Frustrated O(6) quantum rotors on the kagome lattice

Each site of the infinite kagome lattice (corner-sharing triangles) has a unit vector n with 6 components, whose squared angular momentum L² has levels l(l + 4). A site has 4 neighbours.
H = ½ Σ L_i² + 8 Σ_⟨ij⟩ n_i·n_j.
Bound the ground-state energy per site, e.

Bounds are rounded outwards (lower ones down, upper ones up). Gaps come from the printed bounds.

Write the coupling as −16n·γn, where the matrix γ has −1/4 on bonds. Since (Σ n)² ≥ 0 on each triangle, −1 ≤ γ ≤ 1/2, and dropping L² gives e ≥ −8. Next give each bond the share |γ_ij| of its ends' kinetic energy. Its ground state is rotation invariant, and there it is |γ_ij| times the pendulum L² − 32 cos θ, with cos θ = −n_i·n_j, which is tridiagonal on the zonal harmonics C_l, since cos θ C_l = ((l + 4)C_(l+1) + l C_(l−1))/(2l + 4). Its off-diagonal entries are negative, so putting any positive numbers in place of the C_l bounds it by the least ratio of a row's value to its C_l. Successive ratios C_l/C_(l−1) = 0.5, 0.387, 0.305, 0.245, 0.202, 0.215, 1, 1, … give at least −16. The shares add up to ½ per site, so e ≥ −8.000.

Completing a square gives L_i² ≥ div F_i − F_i² for any tangent field F_i. For a matrix B = b(γ), let F_i be the part of (Bn)_i tangent to the sphere, and s = n_i·(Bn)_i. Then L_i² ≥ 5(B_ii − s) + s² − (Bn)_i², and s² − 5s ≥ −25/4. What is left of H is a quadratic form in unit vectors, which its extreme eigenvalue bounds, so
e ≥ (5/2) tr b − 25/8 − ½ max(b² + 32γ),
with the trace taken per site and the maximum over −1 ≤ γ ≤ 1/2. Closed walks give tr γ² = 4/4² = 1/4, tr γ³ = −4/4³ = −1/16, tr γ⁴ = 28/4⁴, tr γ⁵ = −60/4⁵ and tr γ⁶ = 264/4⁶, while tr γ = 0.
b = 3.65 − 3.53γ has tr b = 3.65 and b² + 32γ = 13.3225 + 6.231γ + 12.4609γ² ≤ 19.554, so e ≥ −3.777.
b = 4.13 − 4.28γ − 1.57γ² has tr b = 3.7375 and b² + 32γ = 17.0569 − 3.3528γ + 5.3502γ² + 13.4392γ³ + 2.4649γ⁴ ≤ 18.553, so e ≥ −3.058.
b = 4.24 − 4.05γ − 2.28γ² − 1.08γ³ has tr b = 3.7375 and b² + 32γ = 17.9776 − 2.344γ − 2.9319γ² + 9.3096γ³ + 13.9464γ⁴ + 4.9248γ⁵ + 1.1664γ⁶ ≤ 18.286, so e ≥ −2.925.
The spherical model's b = √(17.87 − 32γ) has tr b ≥ 3.6959 by Gauss quadrature, so e ≥ −2.821.

From above, independent rotors with |ψ|² = exp(κ cos θ), about axes that sum to zero on each triangle, have ⟨cos θ⟩ = m(κ) = I₃(κ)/I₂(κ) and energy (5/8)κm − 8m². At κ = 5.2, m = 0.60215 and e ≤ −0.943. Let |ψ|² be the distribution of the directions of Gaussian vectors, each component with covariance R = (16 + 2.7 − 32γ)^(−1/2). Their correlation ρ ≤ −0.2443 across bonds gives ⟨n_i·n_j⟩ = (75π/256)ρ ₂F₁(½, ½; 4; ρ²) ≤ −0.2257. The kinetic energy is ⅛ of the Fisher information under rotations, which forgetting the lengths can't raise. So it is at most (15/4)(R_ii (R⁻¹)_ii − 1) ≤ 1.363, and e ≤ 1.363 − 16 × 0.2257 ≤ −2.248.

The table collects the lower bounds, by the degree of b. Gaps to −2.248 are relative to the best trial state's |e|, 2.248.
method | e ≥ | gap | seconds
single bonds | −8.000 | 256% | –
degree 1 | −3.777 | 68% | 0.007
degree 2 | −3.058 | 36% | 0.01
degree 3 | −2.925 | 30% | 0.01
degree 5 | −2.836 | 26% | 0.02
degree 8 | −2.823 | 26% | 0.08
square root | −2.821 | 25% | 0.09
So −2.821 ≤ e ≤ −2.248. Second-order perturbation theory gives −(2 × 64)/30 ≈ −4.267, below the proved floor.

With the coupling scaled, and the better lower bound's gap relative to the size of the upper bound:
factor | e ≥ (bonds) | e ≥ (square root) | e ≤ | state | gap
1/8 | −0.2562 | −0.0737 | −0.0530 | Gaussian | 39%
1/4 | −0.919 | −0.271 | −0.198 | Gaussian | 37%
1/2 | −2.904 | −0.922 | −0.701 | Gaussian | 32%
2 | −19.88 | −7.72 | −6.43 | Gaussian | 20%
4 | −46.06 | −19.26 | −16.61 | Gaussian | 16%
16 | −218.40 | −99.91 | −90.83 | product | 10%